3-state Potts model on the oblique lattice, with J₁, J₂, J₃, J₄ and J₅

The infinite oblique lattice consists of the integer points (x, y), with metric R² = 3x² + 2xy + 4y². Each site has one of 3 colours s, and H = Σ J δ(sᵢ, sⱼ), counting each pair once, with couplings labelled by symmetry class.

class | R² | example | pairs per site
1 | 3 | (0,0) to (1,0) | 1
2 | 4 | (0,0) to (0,1) | 1
3 | 5 | (1,0) to (0,1) | 1
4 | 9 | (0,0) to (1,1) | 1
5 | 12 | (2,0) to (0,1), no site at its midpoint | 1

Bound the ground-state energy per site, E₀, for (J₁, J₂, J₃, J₄, J₅) = (4, 1, 1, 1, 1), (12, 1, 9, −9, 7), (4, 3, 2, 1, 1) and (8, 3, 5, 3, 1).

With spatial averages P = ⟨δ(sᵢ, sⱼ)⟩, the energy per site is E = J₁P₁ + J₂P₂ + J₃P₃ + J₄P₄ + J₅P₅. An inequality that holds in every state of a small cluster can be averaged over all the cluster's symmetry images. That makes it a linear constraint on these moments in any configuration, periodic or not. Below, a, b, c, … are the values on a cluster's sites, in order, and brackets give the classes of their pairs. Each step adds a constraint that the last optimum violates, and minimizes E again. The steps were picked from a wider search, with the final certificate known.

For (4, 1, 1, 1, 1), E = 4P₁ + P₂ + P₃ + P₄ + P₅. Term by term, E ≥ 0 at the moments (P₁, P₂, P₃, P₄, P₅) = (0, 0, 0, 0, 0).
On the parallelogram a (0,0), b (1,0), c (−1,1), d (0,1) [ab, cd in class 1; ad in 2; ac, bd in 3; bc in 5], unit weights give ⟨Σ N²⟩ = 4 + 4P₁ + 2P₂ + 4P₃ + 2P₅ ≥ 4+1+1, or L₁ = −1 + 2P₁ + P₂ + 2P₃ + P₅ ≥ 0. Here N is the total weight of the sites of one colour, and 3 integers with a given sum have the least Σ N² when as equal as possible. It was −1 at the last optimum; now linear programming gives E ≥ 1/2 at (0, 0, 1/2, 0, 0).
On the parallelogram a (0,0), b (1,0), c (0,1), d (1,1) [ab, cd in 1; ac, bd in 2; bc in 3; ad in 4], unit weights give ⟨Σ N²⟩ = 4 + 4P₁ + 4P₂ + 2P₃ + 2P₄ ≥ 4+1+1, or L₂ = −1 + 2P₁ + 2P₂ + P₃ + P₄ ≥ 0. It was −1/2; now E ≥ 2/3 at (0, 1/3, 1/3, 0, 0).
The certificate is E − 2/3 = (1/3)L₁ + (1/3)L₂ + (8/3)P₁ + (2/3)P₄ + (2/3)P₅, in which no term is negative. From above, a search of periodic cells suggests colour 1 where 2x + y ≡ 0, 1, 5 mod 9; colour 2 for 3, 4, 8; otherwise colour 3 (9-site cell). Per cell 0 of 9, 3 of 9, 3 of 9, 0 of 9 and 0 of 9 pairs are alike, which matches the optimum, so E₀ = 2/3.
Relative to the ordering energy (a uniformly random configuration’s energy minus this one’s), 8/3 − 2/3 = 2, the gap went 33%, 8.3%, 0, and dropping one constraint reopens it to 8.3% (L₁) or 8.3% (L₂). For general couplings the multipliers are (2J₃ − J₂)/3 on L₁, (2J₂ − J₃)/3 on L₂, (3J₁ − 2J₂ − 2J₃)/3 on P₁, (J₃ + 3J₄ − 2J₂)/3 on P₄ and (J₂ − 2J₃ + 3J₅)/3 on P₅. Varying J₄ alone, the proof holds for J₄ ≥ 1/3. Below 1/3 the structure is beaten by colour 1 at (0,0); colour 2 at (1,1); otherwise colour 3, with periods (2,0), (0,2) (4-site cell), with moments (0, 0, 1/2, 1/2, 0).

For (12, 1, 9, −9, 7), E = 12P₁ + P₂ + 9P₃ − 9P₄ + 7P₅. With L₁ and L₂, E ≥ −8 at (0, 1, 0, 1, 0).
On (0,0), (1,0), (1,1) [ab in 1; bc in 2; ac in 4], weights 1, 1, −1 give ⟨Σ N²⟩ = 3 + 2P₁ − 2P₂ − 2P₄ ≥ 1, or L₃ = 1 + P₁ − P₂ − P₄ ≥ 0. It was −1; now E ≥ −14/3 at (1/3, 1/3, 0, 1, 0).
The certificate is E + 14/3 = (13/3)L₁ + (10/3)L₃ + (1/3)P₃ + (17/3)(1 − P₄) + (8/3)P₅. Take colour 1 where x − y ≡ 0, 1, 5 mod 9; colour 2 for 2, 6, 7; otherwise colour 3 (9-site cell). Per cell 3 of 9, 3 of 9, 0 of 9, 9 of 9 and 0 of 9 pairs are alike, which matches the optimum, so E₀ = −14/3.
Relative to the ordering energy, 20/3 + 14/3 = 34/3, the gap went 29%, 0, and dropping one constraint reopens it to 38% (L₁) or 29% (L₃). The simpler choice of colour 1 where x − y ≡ 0 mod 4; colour 2 for 2; otherwise colour 3 (4-site cell) has moments (0, 0, 1/2, 1, 0), so the certificate's nonzero term is P₃ = 1/2, and it lies (1/3)·(1/2) = 1/6 above the lower bound.

For (4, 3, 2, 1, 1), E = 4P₁ + 3P₂ + 2P₃ + P₄ + P₅. With L₁ to L₃, E ≥ 3/2 at (0, 0, 1/2, 1/2, 0).
The certificate is E − 3/2 = (1/2)L₁ + L₂ + P₁ + (1/2)P₂ + (1/2)P₅. Take colour 1 at (0,0); colour 2 at (1,1); otherwise colour 3, with periods (2,0), (0,2) (4-site cell). Per cell 0 of 4, 0 of 4, 2 of 4, 2 of 4 and 0 of 4 pairs are alike, which matches the optimum, so E₀ = 3/2.
Relative to the ordering energy, 11/3 − 3/2 = 13/6, dropping one constraint reopens the gap to 23% (L₁) or 23% (L₂). For general couplings the multipliers are (J₃ − J₄)/2 on L₁, J₄ on L₂, J₁ − J₃ − J₄ on P₁, (2J₂ − J₃ − 3J₄)/2 on P₂ and (J₄ + 2J₅ − J₃)/2 on P₅. Varying J₃ alone, the proof holds for 1 ≤ J₃ ≤ 3. Below 1 the structure is beaten by colour 1 where x + y ≡ 0 mod 3; colour 2 for 2; otherwise colour 3 (3-site cell), with moments (0, 0, 1, 0, 0). Above 3 it is beaten by colour 1 at (0,0); colour 2 at (0,1); otherwise colour 3, with periods (2,0), (0,2) (4-site cell), with moments (0, 1/2, 0, 0, 1/2).

For (8, 3, 5, 3, 1), E = 8P₁ + 3P₂ + 5P₃ + 3P₄ + P₅. With L₁ to L₃, E ≥ 2 at (0, 1/2, 0, 0, 1/2).
The certificate is E − 2 = L₁ + L₂ + 4P₁ + 2P₃ + 2P₄. Take colour 1 at (0,0); colour 2 at (0,1); otherwise colour 3, with periods (2,0), (0,2) (4-site cell). Per cell 0 of 4, 2 of 4, 0 of 4, 0 of 4 and 2 of 4 pairs are alike, which matches the optimum, so E₀ = 2.
Relative to the ordering energy, 20/3 − 2 = 14/3, dropping one constraint reopens the gap to 11% (L₁) or 21% (L₂). As P₅ = 1/2 + L₁ − (1/2)L₂ − P₁ − (3/2)P₃ + (1/2)P₄, any configuration within ε of E₀ has 1/2 − (3/4)ε ≤ P₅ ≤ 1/2 + ε.

The searches whose results were kept took 0.02 s, with candidate clusters and inequalities already listed.